Completing the square for a three-term power-law potential on the half-line

(a) A particle on the half-line x > 0, with ψ(0) = 0, has H = −d²/dx² + V with V = x³/2 − 6/x + 6/x² (ħ²/2m = 1). E₀ is its lowest energy. Bound E₀ from below by factorizing H, and from above by a trial state.
(b) As in (a), with V = x³ − 6/x + 6/x².
(c) As in (a), with V = 9x³ − 6/x + 6/x².

Bounds are rounded outwards (lower ones down, upper ones up). Gaps, and the percentages by which bounds miss, come from the rounded numbers as printed.

(a) Writing ψ = xf(x) makes f a radial function in 3 dimensions, with ∇²f = f″ + 2f′/x and weight x².

For real W(x), integrating ‖f′ + Wf‖² by parts gives H = A†A + U, with A = d/dx + W and U = V + div W − W², where div W = W′ + 2W/x (it is enough to treat f that vanish near x = 0). As A†A ≥ 0, E₀ ≥ inf U, and a number lies under U if the difference can be written with no negative term.

With W = ax, U = x³/2 − a²x² + 3a − 6/x + 6/x², and inf U is largest near a = 0.765. For W = x,
  div W = 3 and W² = x²
  U = x³/2 − x² + 3 − 6/x + 6/x²
  x²(U − 1) = x⁵/2 − x⁴ + 2x² − 6x + 6 = x(x − 3/2)²(x²/2 + x/2 + 3/8) + 2(x − 219/128)² + 1191/8192 ≥ 0
so E₀ ≥ 1.

With W = bx + a/x, U = x³/2 − b²x² + 3b − 2ab − 6/x + (−a² + a + 6)/x², and inf U is largest near a = −1.56 and b = 1.29. For W = 13x/10 − 63/(40x),
  div W = 39/10 − 63/(40x²) and W² = 169x²/100 − 819/200 + 3969/(1600x²)
  U = x³/2 − 169x²/100 + 1599/200 − 6/x + 3111/(1600x²)
  x²(U − 27/10) = x⁵/2 − 169x⁴/100 + 1059x²/200 − 6x + 3111/1600 = (x − 11/6)²[(x − 4/5)²(x/2 + 20315/25584) + (31827/213200)(x − 635/927)²] + 149x/64800 + 41/48600 ≥ 0
so E₀ ≥ 27/10 = 2.7.

Upper bound. The mean energy of any trial state is at least E₀. The state f = x² e^(−a²x²/2) has ⟨xⁿ⁺²⟩/⟨xⁿ⟩ = (n + 7)/(2a²) and ⟨x⟩ = 16/(5√π·a), and kinetic energy 11a²/10. So ⟨H⟩ = 11a²/10 + 32/(5√π·a³) − 32a/(5√π) + 12a²/5, which has a minimum near a = 1.22, and a = 6/5 gives E₀ ≤ 198/125 + 100/(27√π) − 192/(25√π) + 432/125 < 2.797.

So 2.700 ≤ E₀ ≤ 2.797, a gap of 3.5% of the zero-point energy (2.75). Numerically (uncertified) E₀ ≈ 2.7704. On the same scale the lower bounds 1.000 and 2.700 miss it by 64% and 2.6%, and the upper by 0.97%. In the numerical state, and for the last W, ⟨A†A⟩ makes up 3% of E₀ − 27/10 and ⟨U − 27/10⟩ the other 97%.

(b) With W = ax, U = x³ − a²x² + 3a − 6/x + 6/x², and inf U is largest near a = 0.966. For W = x,
  div W = 3 and W² = x²
  U = x³ − x² + 3 − 6/x + 6/x²
  x²(U − 7/3) = x⁵ − x⁴ + 2x²/3 − 6x + 6 = (x − 5/4)²(x³ + 3x²/2 + 35x/16 + 91/24) + 47x/768 + 29/384 ≥ 0
so E₀ ≥ 7/3 > 2.333.

Upper bound. The state f = x² e^(−a²x²/2) has ⟨xⁿ⁺²⟩/⟨xⁿ⟩ = (n + 7)/(2a²) and ⟨x⟩ = 16/(5√π·a), and kinetic energy 11a²/10. So ⟨H⟩ = 11a²/10 + 64/(5√π·a³) − 32a/(5√π) + 12a²/5, which has a minimum near a = 1.38, and a = 7/5 gives E₀ ≤ 539/250 + 1600/(343√π) − 224/(25√π) + 588/125 < 4.437.

So 2.333 ≤ E₀ ≤ 4.437, a gap of 59% of the zero-point energy (3.58). Numerically (uncertified) E₀ ≈ 4.4120. On the same scale the lower bound misses it by 58%, and the upper by 0.70%. In the numerical state, ⟨A†A⟩ makes up 38% of E₀ − 7/3 and ⟨U − 7/3⟩ the other 62%.

(c) With W = ax, U = 9x³ − a²x² + 3a − 6/x + 6/x², and inf U is largest near a = 2.11. For W = 2x,
  div W = 6 and W² = 4x²
  U = 9x³ − 4x² + 6 − 6/x + 6/x²
  x²(U − 59/6) = 9x⁵ − 4x⁴ − 23x²/6 − 6x + 6 = (x − 5/6)²(9x³ + 11x² + 145x/12 + 216/25) + 2x²/75 + 19x/2160 ≥ 0
so E₀ ≥ 59/6 > 9.83.

With W = bx + a/x, U = 9x³ − b²x² + 3b − 2ab − 6/x + (−a² + a + 6)/x², and inf U is largest near a = −1.82 and b = 3.91. For W = 39x/10 − 9/(5x),
  div W = 117/10 − 9/(5x²) and W² = 1521x²/100 − 351/25 + 81/(25x²)
  U = 9x³ − 1521x²/100 + 1287/50 − 6/x + 24/(25x²)
  x²(U − 723/50) = 9x⁵ − 1521x⁴/100 + 282x²/25 − 6x + 24/25 = (x − 1/3)²[(x − 1)²(9x + 149/140) + (1352/175)(x − 613/676)²] + (64/507)(x − 83/80)² ≥ 0
so E₀ ≥ 723/50 = 14.46.

Upper bound. The state f = x² e^(−a²x²/2) has ⟨xⁿ⁺²⟩/⟨xⁿ⟩ = (n + 7)/(2a²) and ⟨x⟩ = 16/(5√π·a), and kinetic energy 11a²/10. So ⟨H⟩ = 11a²/10 + 576/(5√π·a³) − 32a/(5√π) + 12a²/5, which has a minimum near a = 2.06, and a = 33/16 gives E₀ ≤ 11979/2560 + 262144/(19965√π) − 66/(5√π) + 3267/320 < 14.85.

So 14.46 ≤ E₀ ≤ 14.85, a gap of 4.6% of the zero-point energy (8.40). Numerically (uncertified) E₀ ≈ 14.840. On the same scale the lower bounds 9.83 and 14.46 miss it by 60% and 4.5%, and the upper by 0.12%. In the numerical state, and for the last W, ⟨A†A⟩ makes up 5% of E₀ − 723/50 and ⟨U − 723/50⟩ the other 95%.